Three lower bounds compared for a linear rotor in an axial field

(a) A linear rotor has H = L² + V with V = −4 cos²θ + 2 cos⁴θ, in units of its rotational constant. E₀ is its lowest energy with L_z = 1. Bound E₀ by a solvable potential, by a factorization and by Temple's inequality.
(b) As in (a), with V = −4 cos²θ + 10 cos⁴θ.

Bounds are rounded outwards (lower ones down, upper ones up), and energy variances are rounded up. Gaps, percentages and ratios of misses come from the rounded numbers as printed.

(a) Writing ψ = f(θ) sin θ e^(iϕ) turns H into −∇² + V on f, where ∇²f = f″ + 3f′ cot θ, with weight sin³θ, and V gains the constant 2. With c = cos θ ∈ [−1, 1] and the constant 2 included, V = 2c⁴ − 4c² + 2.

Without V, level n is n(n + 3). Since
  V = 2c⁴ − 4c² + 2 = 2(1 − c²)² ≥ 0
min–max gives E₀ ≥ 0.

For real W(θ), integrating ‖f′ + Wf‖² by parts gives H = A†A + U, with A = d/dθ + W and U = V + div W − W², where div W = W′ + 3W cot θ. As A†A ≥ 0, E₀ ≥ inf U, and a number lies under U if the difference can be written with no negative term. With W = ac sin θ, U = (a² + 2)c⁴ + (−a² + 5a − 4)c² + 2 − a, and inf U is largest near a = 0.644. For W = (2c/3) sin θ,
  div W = 10c²/3 − 2/3 and W² = 4c²/9 − 4c⁴/9
  U = 22c⁴/9 − 10c²/9 + 4/3
  U − 6/5 = 22c⁴/9 − 10c²/9 + 2/15 = (22/9)(c² − 5/22)² + 7/990 ≥ 0
so E₀ ≥ 6/5 = 1.2.

Let E₁ be the next level in this sector. Without V, level n is n(n + 3). Since
  V = 2c⁴ − 4c² + 2 = 2(1 − c²)² ≥ 0
min–max gives E₁ ≥ 4. If E₁ ≥ ρ, then (H − E₀)(H − ρ) ≥ 0, so a state of mean energy η < ρ and variance σ² gives Temple's bounds η − σ²/(ρ − η) ≤ E₀ ≤ η.

For f = 1 + c²/3, (H − 1)f = 2c⁶/3 + 2c⁴/3 − c²/3 + 1/3. Averaging over the normalized measure, ⟨cⁿ⁺²⟩/⟨cⁿ⟩ = (n + 1)/(n + 5) and odd moments vanish, so ⟨c²⟩ = 1/5, ⟨c⁴⟩ = 3/35, ⟨c⁶⟩ = 1/21, ⟨c⁸⟩ = 1/33, ⟨c¹⁰⟩ = 3/143 and ⟨c¹²⟩ = 1/65. Then
  ‖f‖² = ⟨c⁴/9 + 2c²/3 + 1⟩ = 1/105 + 2/15 + 1 = 8/7
  (f, (H − 1)f) = ⟨2c⁸/9 + 8c⁶/9 + 5c⁴/9 − 2c²/9 + 1/3⟩ = 2/297 + 8/189 + 1/21 − 2/45 + 1/3 = 1336/3465
  ‖(H − 1)f‖² = ⟨4c¹²/9 + 8c¹⁰/9 + 5c⁴/9 − 2c²/9 + 1/9⟩ = 4/585 + 8/429 + 1/21 − 2/45 + 1/9 = 6296/45045
so η = 1 + (1336/3465)/(8/7) = 662/495 and σ² = (6296/45045)/(8/7) − (167/495)² < 0.00848. Thus E₀ ≥ 662/495 − 0.00848/(4 − 662/495) > 1.3341.

So 1.3341 ≤ E₀ ≤ 1.3374, a gap of 0.099% of the height above the bottom of the well (3.34). Numerically (uncertified) E₀ ≈ 1.33680. On the same scale the lower bounds 0.0000, 1.2000 and 1.3341 miss it by 40%, 4.1% and 0.081%, and the upper by 0.018%. Here Temple's inequality comes 0.1368/0.0027 ≈ 51 times closer than the factorization.

(b) With c = cos θ ∈ [−1, 1] and the constant 2 included, V = 10c⁴ − 4c² + 2.

Without V, level n is n(n + 3). Since
  V − 8/5 = 10c⁴ − 4c² + 2/5 = 10(c² − 1/5)² ≥ 0
min–max gives E₀ ≥ 8/5.

With W = ac³ sin θ, U = a²c⁸ − a²c⁶ + (7a + 10)c⁴ − (3a + 4)c² + 2, and inf U is largest near a = −1.42. For W = −(4c³/3) sin θ,
  div W = 4c² − 28c⁴/3 and W² = 16c⁶/9 − 16c⁸/9
  U = 16c⁸/9 − 16c⁶/9 + 2c⁴/3 + 2
  U − 2 = 16c⁸/9 − 16c⁶/9 + 2c⁴/3 = (16/9)c⁴(c² − 1/2)² + 2c⁴/9 ≥ 0
so E₀ ≥ 2.

Without V, level n is n(n + 3). Since
  V − 8/5 = 10c⁴ − 4c² + 2/5 = 10(c² − 1/5)² ≥ 0
min–max gives E₁ ≥ 4 + 8/5 = 28/5.

For f = 1 − c²/3, (H − 2)f = −10c⁶/3 + 34c⁴/3 − 22c²/3 + 2/3. Averaging over the normalized measure, ⟨cⁿ⁺²⟩/⟨cⁿ⟩ = (n + 1)/(n + 5) and odd moments vanish, so ⟨c²⟩ = 1/5, ⟨c⁴⟩ = 3/35, ⟨c⁶⟩ = 1/21, ⟨c⁸⟩ = 1/33, ⟨c¹⁰⟩ = 3/143 and ⟨c¹²⟩ = 1/65. Then
  ‖f‖² = ⟨c⁴/9 − 2c²/3 + 1⟩ = 1/105 − 2/15 + 1 = 92/105
  (f, (H − 2)f) = ⟨10c⁸/9 − 64c⁶/9 + 124c⁴/9 − 68c²/9 + 2/3⟩ = 10/297 − 64/189 + 124/105 − 68/45 + 2/3 = 328/10395
  ‖(H − 2)f‖² = ⟨100c¹²/9 − 680c¹⁰/9 + 532c⁸/3 − 512c⁶/3 + 620c⁴/9 − 88c²/9 + 4/9⟩ = 20/117 − 680/429 + 532/99 − 512/63 + 124/21 − 88/45 + 4/9 = 112/495
so η = 2 + (328/10395)/(92/105) = 4636/2277 and σ² = (112/495)/(92/105) − (82/2277)² < 0.257. Thus E₀ ≥ 4636/2277 − 0.257/(28/5 − 4636/2277) > 1.963.

So 2.000 ≤ E₀ ≤ 2.037, a gap of 1.5% of the height above the bottom of the well (2.42). Numerically (uncertified) E₀ ≈ 2.0216. On the same scale the lower bounds 1.600, 2.000 and 1.963 miss it by 17%, 0.89% and 2.4%, and the upper by 0.64%. Here the factorization comes 0.0586/0.0216 ≈ 2.7 times closer than Temple's inequality.